A ring of 21 squares around 2/5 of a flux quantum

· A · B · ·
· C D E F G
H I ○ J K ·
L M N O P ·
Q R S T U ·

A flux f = 2/5 threads the hole ○, and the lettered unit squares are field-free, with Neumann walls. Bound the lowest eigenvalue λ₁ of the continuum magnetic Laplacian.

Bounds, including those on the difference between two levels, are rounded outwards (lower ones down, upper ones up). Gaps and that difference come from the printed bounds.

For an upper bound, let ψ have constant modulus, and let its phase change only across the strips from the hole to the outside: D of length 1; HI, JK and NS of length 2. They add like resistors, to Σ1/length = 5/2, so λ₁ ≤ (4π/5)²/(21×5/2) ≤ 0.121.

From below, split ψ into its means on the squares and a remainder, which costs at least π². That gives 1/λ₁ ≤ 1/a + 1/π², where a is the lowest level of the squares' graph Laplacian, with the phase 4π/5 on MN and RS. Less 0.0431, that matrix has these Gaussian pivots:

square | neighbours | diagonal | pivot
A | C | 0.9569 | 0.957
B | E | 0.9569 | 0.957
C | A D I | 2.9569 | 1.912
D | C E | 1.9569 | 1.434
E | B D F J | 3.9569 | 2.214
F | E G K | 2.9569 | 2.505
G | F | 0.9569 | 0.558
H | I L | 1.9569 | 1.957
I | C H M | 2.9569 | 1.653
J | E K O | 2.9569 | 2.338
K | F J P | 2.9569 | 1.515
L | H M Q | 2.9569 | 2.283
M | I L N R | 3.9569 | 2.569
N | M O S | 2.9569 | 2.568
O | J N P T | 3.9569 | 2.952
P | K O U | 2.9569 | 1.655
Q | L R | 1.9569 | 1.366
R | M Q S | 2.9569 | 1.337
S | N R T | 2.9569 | 1.332
T | O S U | 2.9569 | 1.384
U | P T | 1.9569 | 0.00074

All 21 are positive, so a > 0.0431 and λ₁ ≥ 0.0429. On Crouzeix–Raviart triangles of diameter h:

h | edges | Liu's bound | linear Ritz | gap/Ritz | time
1 | 140 | 0.0481 | 0.0641 | 25% | 10 ms
1/2 | 532 | 0.0521 | 0.0587 | 11% | 30 ms
1/4 | 2072 | 0.0539 | 0.0566 | 4.8% | 60 ms
1/8 | 8176 | 0.0547 | 0.0558 | 2.0% | 0.3 s

Given Liu's bound on a higher level, Lehmann–Goerisch with quartic elements encloses two.

f | graph bound | given | λ₁ | λ₂ | strips' bound
1/12 | 0.00209 | λ₃ ≥ 0.397 | 0.002658 to 0.002660 | 0.2611 to 0.2612 | π²/1890 ≤ 0.00523
1/6 | 0.00832 | λ₃ ≥ 0.425 | 0.01053 to 0.01054 | 0.2326 to 0.2327 | 2π²/945 ≤ 0.0209
1/4 | 0.0183 | λ₃ ≥ 0.457 | 0.02329 to 0.02331 | 0.1994 to 0.1995 | π²/210 ≤ 0.0470
1/3 | 0.0314 | λ₃ ≥ 0.487 | 0.04017 to 0.04018 | 0.1665 to 0.1667 | 8π²/945 ≤ 0.0836
2/5 | 0.0429 | λ₃ ≥ 0.508 | 0.05525 to 0.05526 | 0.1429 to 0.1430 | 32π²/2625 ≤ 0.121
5/12 | 0.0455 | λ₃ ≥ 0.512 | 0.05889 to 0.05890 | 0.1378 to 0.1379 | 5π²/378 ≤ 0.131
1/2 | 0.0534 | λ₃ ≥ 0.522 | 0.06989 to 0.06991 | 0.1234 to 0.1235 | 2π²/105 ≤ 0.188

At f = 1/2 they avoid crossing by 0.0534 to 0.0537, and the lower quartic state has these probabilities, in percent and uncertified:

  · 0.1   · 3.4   ·   ·
  · 0.3 0.6 3.4 5.4 6.3
3.2 2.2   ○ 5.2 6.2   ·
4.7 4.8 6.1 6.8 7.3   ·
5.7 6.1 6.8 7.5 7.9   ·